The S–H midpoint density in SH from energy bounds alone

SH has a bond of 1.35 Å, with z pointing from S to H. Ĥ is the Coulomb Hamiltonian of 7 electrons (10 more are frozen) in 7 orbitals: 4σ² 5σ² 2π³ of Hartree–Fock (ROHF) in cc-pVTZ, and the 3 virtual combinations with the largest summed exchange integrals with them. Its rounded integrals define a finite-basis problem, not the continuum one. Energies are in mEh, with totals counted from E(ROHF) = −398.099 Eh. The spin-averaged Fock levels are 4σ −937 (82% on S), 5σ −540 (68% on S), 2π −390/−219, 6σ 657 and 1δ 888/889. Percentages are uncertified weights of orbitals on atoms and, below, of vectors in excitations i → a of the ROHF determinant (only the largest are listed).

ψ is the lowest of 190 ²B₂ states (in C₂v), and A is the S–H midpoint density, the density of all electrons halfway between those nuclei (in a₀⁻³). Operators are projected on these states. Enclose ⟨A⟩ in ψ from the concavity of the lowest energy of Ĥ + λA, using a sharp floor under the second level and these trial states, found anew at each λ in fixed orbitals: configuration interaction truncated by excitation rank. Bounds are rounded outwards. Widths are taken from the printed bounds; other table entries, intermediate steps and diagnostics use unrounded values.

As exceptions, the worked example's bounds on ⟨A⟩, its δ, each λ* and ratios quoted in the text come from the printed numbers. The Ritz bound U is rounded up, and Temple's L down.

Shell by shell, ROHF gives 0.00852 (frozen electrons) + 2×0.05944 (4σ) + 2×0.04764 (5σ) ≈ 0.2227. A's spectrum lies between A₋ = 0.008 and A₊ = 0.23. With ψ as a trial state, the lowest ²B₂ level of Ĥ + λ(A − 0.223) obeys E₀(λ) ≤ E₀(0) + λ(⟨A⟩ − 0.223). So ⟨A⟩ is enclosed by a Ritz bound U ≥ E₀(0) and Temple's L = E − σ²/(β − E) ≤ E₀(±λ), where E and σ are a trial state's mean energy and spread. β is the second level (at λ = 0, 93% 5σ → 6σ) rounded down, and is proved by an untimed Cholesky factorization after lifting the lowest state. λ is in mEh per a₀⁻³.

CISDT (111 functions) has U = −42.62. At λ = 1000, L = −45.008 − 32.506²/(619 + 45.008) ≈ −46.60, so ⟨A⟩ ≥ 0.223 + (−46.60 + 42.62)/1000 ≈ 0.2190. At λ = −2000, L = −42.177 − 28.358²/(787 + 42.177) ≈ −43.15, so ⟨A⟩ ≤ 0.223 + (−42.62 + 43.15)/2000 ≈ 0.2233.
λ | E | σ | β | L | ⟨A⟩
−10000 | −68.15 | 22.2 | 877 | −68.68 | ≤ 0.2257
−5000 | −48.36 | 25.4 | 856 | −49.07 | ≤ 0.2243
−2000 | −42.18 | 28.4 | 787 | −43.15 | ≤ 0.2233
−1000 | −41.79 | 29.6 | 743 | −42.91 | ≤ 0.2233
−500 | −42.04 | 30.3 | 716 | −43.25 | ≤ 0.2243
0 | −42.62 | 31.0 | 687 | −43.94 | –
200 | −42.96 | 31.3 | 674 | −44.33 | ≥ 0.2144
500 | −43.59 | 31.7 | 654 | −45.04 | ≥ 0.2181
1000 | −45.01 | 32.5 | 619 | −46.60 | ≥ 0.2190
2000 | −49.43 | 34.2 | 542 | −51.41 | ≥ 0.2186
5000 | −82.76 | 39.5 | 276 | −87.12 | ≥ 0.2141

Summed over excited states, the uncertified curvature −E₀″(0) is χ = 2×0.0156²/924 (87% 5σ → 6σ) + 2×0.0167²/1121 (83% 4σ → 6σ) + 2×0.00740²/1198 (61% 5σ → 1δ) + 2×0.0108²/1225 (55% 4σ → 6σ) + … ≈ 1.56×10⁻⁶. If the uncertainty δ = U − L(0) = 1.32 and χ stayed constant, ±λ would give a width of 2δ/λ + χλ, which is least, 0.0041, at λ* = √(2.64/(1.56×10⁻⁶)) ≈ 1300. Of the actual 0.0043, rounding aside, about 51% comes from curvature, 40% from the errors of L and the rest from the error of U. Upper bounds E cannot replace L: doing so at λ = ±20 would claim [0.221444, 0.221475], and miss the true 0.221425.

For each trial space, trying round λ in a range set by λ*, the excitation gap and A's spread, and with the width in units of 0.00127, the distance from ROHF's 0.22269 to the uncertified true 0.22142:
trial | dimension | ms each | δ | λ* | best λ tried | lower | upper | width
ROHF | 1 | <0.1 | 110 | 12000 | 5000, −10000 | 0.152 | A₊ | 61
CIS | 9 | 0.3 | 93 | 11000 | 5000, −20000 | 0.177 | A₊ | 42
CISD | 43 | 0.3 | 3.3 | 2100 | ±2000 | 0.2171 | 0.2243 | 5.7
CISDT | 111 | 1 | 1.3 | 1300 | 1000, −2000 | 0.2190 | 0.2233 | 3.4
CISDTQ | 173 | 2 | 0.017 | 150 | ±200 | 0.22117 | 0.22167 | 0.39
CISDTQ5 | 189 | 3 | 0.0013 | 41 | ±50 | 0.22135 | 0.22150 | 0.12

From CISDT to CISDTQ5, δ shrinks 1000-fold and the width 29-fold. The ROHF value, 0.2226899, is first excluded by CISDTQ, and CISDTQ5 proves that correlation in this space lowers ⟨A⟩ by 0.00118 to 0.00134 a₀⁻³. Of the uncertified shift, −0.00127, changes of occupation (chiefly 4σ −0.011, 5σ −0.013, 2π −0.015, 6σ +0.016 and 1δ +0.023) supply −0.00124. The other −0.00003 is off-diagonal, A_pq times the density matrix, with its largest terms from 4σ–6σ (2×0.0139×(−0.00677) ≈ −0.00019), 4σ–5σ (2×0.0532×0.00148 ≈ 0.00016) and 4σ–1δ (2×0.00438×(−0.00686) ≈ −6.0×10⁻⁵).

Varying S–H, with new orbitals but λ kept near its best value above, CISDTQ5 gives:
S–H | ROHF value | β − U | δ | λ | lower | upper
1.35 Å | 0.2227 | 730 | 0.0013 | ±50 | 0.22135 | 0.22150
1.60 Å | 0.1564 | 531 | 0.0028 | ±100 | 0.15488 | 0.15501
1.80 Å | 0.1161 | 418 | 0.0049 | ±200 | 0.11448 | 0.11463
2.20 Å | 0.0629 | 271 | 0.014 | ±200 | 0.06102 | 0.06123

So ⟨A⟩ falls at each step from 1.35 Å to 2.20 Å.